Quantum free energy of scalar vibrations on the Shastry–Sutherland lattice with two types of bond at T = 1/4

The infinite Shastry–Sutherland lattice has sites A, B, C and D in each cell (r₁,r₂). With a bare letter meaning cell 0, the bonds of type 1 are the translates of A–B, A–B(−1,0), A–C, A–C(0,−1), A–D(−1,−1), B–D, B–D(0,−1), C–D and C–D(−1,0); those of type 2 are the translates of B–C. Each site has one displacement u, with mass 2 on A, D and 1 on B, C. Bonds have energy ½κ(u − u′)², with κ = 2 on type 1 and 1 on type 2. With ħ and Boltzmann's constant 1, bound W, the excess of the quantum over the classical free energy per mode.

Bounds are rounded outwards (lower ones down, upper ones up), and the gaps between them come from the printed numbers.

W is the mean of g = T ln(sinh y/y), y = 2√x, over the eigenvalues x = ω² of D, the matrix of force constants with each row divided by the mass of its site. As a sum of T ln(1 + x/ν²) over Matsubara frequencies ν, g(x) has derivatives of alternating sign. The absolute entries of D map the site weights (1, 2, 2, 1) to (14, 28, 28, 14), at most 14 times as much, so x ≤ 14.

Each of the two sites A and D has one spring of 2 to mass 2 and four springs of 2 to mass 1, so Dᵢᵢ = 5 and (D²)ᵢᵢ = 5² + 1 + 4×2 = 34.
Each of the two sites B and C has four springs of 2 to mass 2 and one spring of 1 to mass 1, so Dᵢᵢ = 9 and (D²)ᵢᵢ = 9² + 4×2 + 1 = 90.

For k = 0, 1, …, the moments mₖ = ⟨xᵏ⟩ begin 1, 7, 62, 604, 6168, 64672, 689456, 7436576. The means of (14 − x)xᵏ begin 7, 36, 264, 2288, 21680, 215952.

A Gauss, Radau or Lobatto rule replaces the spectrum by a few weighted nodes with the same moments up to order K, fixing none, one or both ends of x's range as nodes. The others are the roots of a polynomial that is orthogonal under the weight which vanishes at those ends. The rule integrates a Hermite interpolant of g, whose remainder has one sign, so rules with a node at 0 give lower bounds and the others upper bounds.
K = 1: Lobatto gives (1/2) g(0) + (1/2) g(14), so W ≥ 0.597.
   Gauss gives g(7), so W ≤ 0.734.
K = 2: Radau gives (13/62) g(0) + (49/62) g(62/7), so W ≥ 0.686.
   Radau gives (49/62) g(36/7) + (13/62) g(14) ≈ 0.4604 + 0.2504, so W ≤ 0.711.
K = 3: Lobatto gives (23/154) g(0) + (81/110) g(22/3) + (4/35) g(14) ≈ 0 + 0.5584 + 0.1365, so W ≥ 0.6949.
   Gauss, from the roots of 13x² − 170x + 384, gives 0.43651 g((85 − √2233)/13) + 0.56349 g((85 + √2233)/13) ≈ 0.1623 + 0.5400, so W ≤ 0.7023.
K = 4: Radau, from the roots of 12x² − 179x + 550, gives (41/550) g(0) + 0.44713 g(4.3289) + 0.478329 g(10.5878) ≈ 0 + 0.2283 + 0.4713, so W ≥ 0.6996.
   Radau, from the roots of 69x² − 814x + 1584, gives 0.36985 g(2.458) + 0.58597 g(9.339) + (41/928) g(14) ≈ 0.1200 + 0.5286 + 0.0528, so W ≤ 0.7014.
K = 5: Lobatto, from the roots of 198x² − 2757x + 7634, gives 0.06043 g(0) + 0.408760 g(3.81322) + 0.5117285 g(10.11102) + 0.019086 g(14) ≈ 0 + 0.189006 + 0.488247 + 0.022796, so W ≥ 0.70004.
   Gauss, from the roots of 82x³ − 1507x² + 7470x − 8384, gives 0.2211 g(1.586) + 0.36712 g(5.9408) + 0.411783 g(10.8512) ≈ 0.04949 + 0.23840 + 0.41279, so W ≤ 0.70068.
K = 6: Radau, from the roots of 524x³ − 11198x² + 71123x − 125438, gives 0.04271 g(0) + 0.30699 g(2.9300) + 0.29639 g(7.4008) + 0.3539 g(11.04) ≈ 0 + 0.11501 + 0.22628 + 0.35905, so W ≥ 0.70034.
   Radau, from the roots of 3229x³ − 54835x² + 240976x − 226664, gives 0.175316 g(1.29107) + 0.3612075 g(5.1657) + 0.4549715 g(10.52524) + 0.008505092 g(14) ≈ 0.032775 + 0.211145 + 0.446480 + 0.010158, so W ≤ 0.70056.

Gaps are relative to the last row's midpoint, W ≈ 0.700, and some odd K are skipped.
K | W ≥ | W ≤ | gap/W
6 | 0.70034 | 0.70056 | 0.031%
7 | 0.700406 | 0.700489 | 0.012%
8 | 0.700448 | 0.700476 | 0.0040%
10 | 0.7004579 | 0.7004615 | 0.00051%
12 | 0.70045951 | 0.70046004 | 7.6×10⁻⁵%
These rules and 20 exact moments took 0.1 s. The Wigner–Kirkwood series begins 7/6 − 62/45 + 9664/2835 − 16448/1575 ≈ −7.245, with growing terms. Over a range of T, K = 8 gives:
T | W ≥ | W ≤
1 | 0.272940 | 0.272941
1/2 | 0.472819 | 0.472820
1/4 | 0.700448 | 0.700476
1/8 | 0.89498 | 0.89545
1/16 | 1.0344 | 1.0360

Doubling the mass of every A changes the moments to 1, 51/8, 881/16, 16863/32, 336641/64, …, and K = 12 then gives 0.64443278 ≤ W′ ≤ 0.64443311. The reduced isotopic partition-function ratio r per A has ln r = 4(W − W′)/T, so 0.896422 ≤ ln r ≤ 0.896437, where Bigeleisen and Mayer's first-order formula gives 1.67.